Boundary terms in a cluster bound for the Kondo lattice model on the chain at n = 4/5

Spin-½ electrons move on an infinite one-dimensional lattice. Each site i also has a localized spin ½, labelled i′. The bonds are j–(j+1). Each site has two bonds.

  H = −Σ_bonds t T_ij + Σ_sites J_K S_i·S_i′,

with T_ij = Σ_σ (c†_iσ c_jσ + h.c.), n_i = n_i↑ + n_i↓ and S_i the spin at i. Here t = 1 and J_K = 1.5. There are n = 4/5 electrons per site, and e is the ground-state energy per site.

Take 4 consecutive sites, numbered 1 to 4. Which equalities between the means of equivalent operators raise its lower bound on e most, once the weights of H's own terms are optimized?

Bounds are rounded outwards (lower ones down, upper ones up). Gaps and percentages come from the printed numbers.

Averaging a ground state over the lattice's symmetries keeps its energy and gives equivalent terms equal means. So if a cluster operator h has the same total coefficient, for each type of term, as one cell of H − μ Σ n_i, then e − 0.8μ = ⟨h⟩, which is at least the lowest level λ of h over all sectors of particle number and Sᶻ. Each bound has its own best μ, and a cluster's means refer to a mixture of the lowest states of h with the right density. The cluster has the bonds 12 23 34. Equal weights give
  h = −(1/3)(T_12 + T_23 + T_34) + 0.375(S_1·S_1′ + S_2·S_2′ + S_3·S_3′ + S_4·S_4′) − μ[0.25(n_1 + n_2 + n_3 + n_4)],
and e ≥ −1.5993 at μ ≈ −0.76. The largest sector has 346 states. Some of the means that should agree are (uncertified)
  S_1·S_1′ −0.452, S_2·S_2′ −0.215;
  T_12 1.135, T_23 1.026;
  n_1 0.810, n_2 0.790.
The optimized weights, at μ = −0.86, round to
  h = −0.52(T_12 + T_34)/2 − 0.48 T_23 + 0.27(S_1·S_1′ + S_4·S_4′)/2 + 1.23(S_2·S_2′ + S_3·S_3′)/2 + 0.14(n_1 + n_4)/2 + 0.72(n_2 + n_3)/2.
With 0, 1, 2, … electrons the lowest levels are about 0.00, −0.59, −0.815, −0.848, −0.847, −0.63, −0.36, 0.46, 1.72. The proved minimum gives e ≥ −0.8480 − 0.86 × 0.8 = −1.5360. A separate certificate, not shown, has less rounded coefficients, and its own minimum over all particle numbers gives −1.5358.

Upper bounds come from trial states. Uncorrelated sites, filled at random so as to minimize just the on-site terms, have energy −0.9. A Fermi sea among frozen local spins (hardly any net spin) gives e ≤ −1.2510. Matrix-product states of bond dimension 16, 40 and 100 give e ≤ −1.4503, −1.4542 and −1.4546. A gap is the distance from a lower bound to −1.4546, relative to the energy −0.9 + 1.4546 = 0.5546 gained over the uncorrelated sites.

If operators F and G are equivalent in the lattice, a multiple of F − G may be added to h, and the best one forces ⟨F⟩ = ⟨G⟩. Below, operators are averaged over the permutations generated by (1 4)(2 3). We write d_i = n_i↑ n_i↓, X_ij = Σ_σ (c†_iσ c_jσ + h.c.) n_i,−σ and S_ij = ½ c†_i σ c_j + h.c. (σ being the Pauli matrices). For the five types of operator whose means disagree most, among simple ones on up to three orbitals, imposing just the most violated relation gives
  S_1′·S_12 − S_2′·S_12, with mean 0.234: e ≥ −1.5141;
  S_1′·S_2′ − S_2′·S_3′, with mean 0.198: e ≥ −1.5316;
  n_2 S_1′·S_2′ − n_2 S_2′·S_3′, with mean 0.161: e ≥ −1.5312;
  n_2 S_3′·S_4′ − n_1 S_2′·S_3′, with mean 0.149: e ≥ −1.5324;
  X_12 − X_21, with mean 0.094: e ≥ −1.5255.
Each step below makes such trials and keeps the best, reoptimizing all coefficients.
step | F | G | ⟨F⟩, ⟨G⟩ before | both after | lower bound | its rise as a share of the starting gap
1 | S_1′·S_12 | S_2′·S_12 | −0.010, −0.244 | −0.134 | −1.5141 | 27%
2 | S_2′·S_23 | S_1′·S_12 | −0.073, −0.134 | −0.123 | −1.5107 | 4.2%
3 | d_2 S_2′·S_3′ | d_1 S_1′·S_2′ | −0.028, −0.067 | −0.037 | −1.5077 | 3.7%
4 | S_1·S_2′ | S_1′·S_2 | 0.063, 0.020 | 0.029 | −1.5050 | 3.3%
5 | S_2′·S_34 | S_1′·S_23 | 0.077, 0.056 | 0.063 | −1.5045 | 0.6%
6 | n_2 S_1′·S_2′ | n_1 S_1′·S_2′ | −0.130, −0.145 | −0.131 | −1.5041 | 0.5%
7 | S_2′·S_24 | S_1′·S_13 | 0.107, 0.054 | 0.059 | −1.5035 | 0.7%
8 | n_1 S_2·S_2′ | n_2 S_3·S_3′ | −0.218, −0.229 | −0.224 | −1.5028 | 0.9%
9 | n_1 S_2′·S_3′ | n_2 S_3′·S_4′ | −0.070, −0.102 | −0.100 | −1.5026 | 0.2%
10 | n_2 S_4·S_4′ | n_1 S_3·S_3′ | −0.244, −0.255 | −0.250 | −1.5023 | 0.4%
11 | n_2 S_1′·S_3 | n_2 S_1·S_3′ | −0.023, −0.035 | −0.023 | −1.5021 | 0.2%
12 | S_2·S_3′ | S_1′·S_2 | 0.033, 0.029 | 0.031 | −1.5020 | 0.1%

At step 2 the largest mismatch, 0.172 between S_1′·S_2′ and S_2′·S_3′, would have gained 0.0015, against 0.0034 for the one kept.

Optimizing the weights of H's terms imposes 3 relations and gives −1.5358. Whole families (on any orbitals, primed or not), with P_ij = c†_i↑ c†_i↓ c_j↓ c_j↑ + h.c., Y_ij = Σ_σ (c†_iσ c_jσ + h.c.)(n_i,−σ − n_j,−σ)² and R_kij = c†_k↑ c†_k↓ (c_i↓ c_j↑ + c_j↓ c_i↑) + h.c., add to that:
family | more relations | lower bound | share of that gap closed
+ n_k S_i·S_j | 14 | −1.5050 | 38%
+ S_k·S_ij | 5 | −1.5096 | 32%
+ d_k S_i·S_j | 14 | −1.5116 | 30%
+ X_ij | 3 | −1.5235 | 15%
+ S_i·S_j | 5 | −1.5270 | 11%
+ n_i d_j | 3 | −1.5289 | 8.5%
+ Y_ij | 1 | −1.5305 | 6.5%
+ P_ij | 1 | −1.5343 | 1.8%
+ d_i | 1 | −1.5346 | 1.5%
+ n_i n_j | 1 | −1.5351 | 0.9%
+ d_k T_ij | 1 | −1.5352 | 0.7%
+ n_k T_ij | 1 | −1.5354 | 0.5%
+ the families on up to two orbitals together | 16 | −1.5138 | 27%
+ the families on up to three orbitals together | 52 | −1.4987 | 46%
The first eight families' largest mismatches at the optimized weights are n_2 S_1′·S_2′ −0.148 against n_2 S_2′·S_3′ −0.309; S_1′·S_12 −0.010 against S_2′·S_12 −0.244; d_2 S_1′·S_2′ −0.027 against d_1 S_1′·S_2′ −0.073; X_12 0.418 against X_21 0.324; S_1′·S_2′ −0.183 against S_2′·S_3′ −0.381; n_1 d_2 0.034 against n_2 d_1 0.017; Y_23 0.742 against Y_12 0.668; P_23 0.144 against P_12 0.125.
The families d_i d_j and R_kij, with two relations in all, gain next to nothing alone and have no row. The last row took 2 s from a warm start, and the twelve chosen relations reach 91% of its gain over their starting point.

The gap 0.0441 of the best bound splits among the terms of H by the difference of their uncertified means:
term | coefficient per site | mean in the bound | in the best trial state | part of the gap
S_i·S_i′ | 1.5 | −0.3168 | −0.3732 | −0.085
T_ij | −1 | 1.0234 | 0.8949 | 0.129

Result: −1.4987 ≤ e ≤ −1.4546, a gap of 8.0%. The lower bound comes from adding the families on up to three orbitals together, by a separate certificate that is not shown. The best mean-field energy found, −1.2510, is too high by 0.2036 to 0.2477.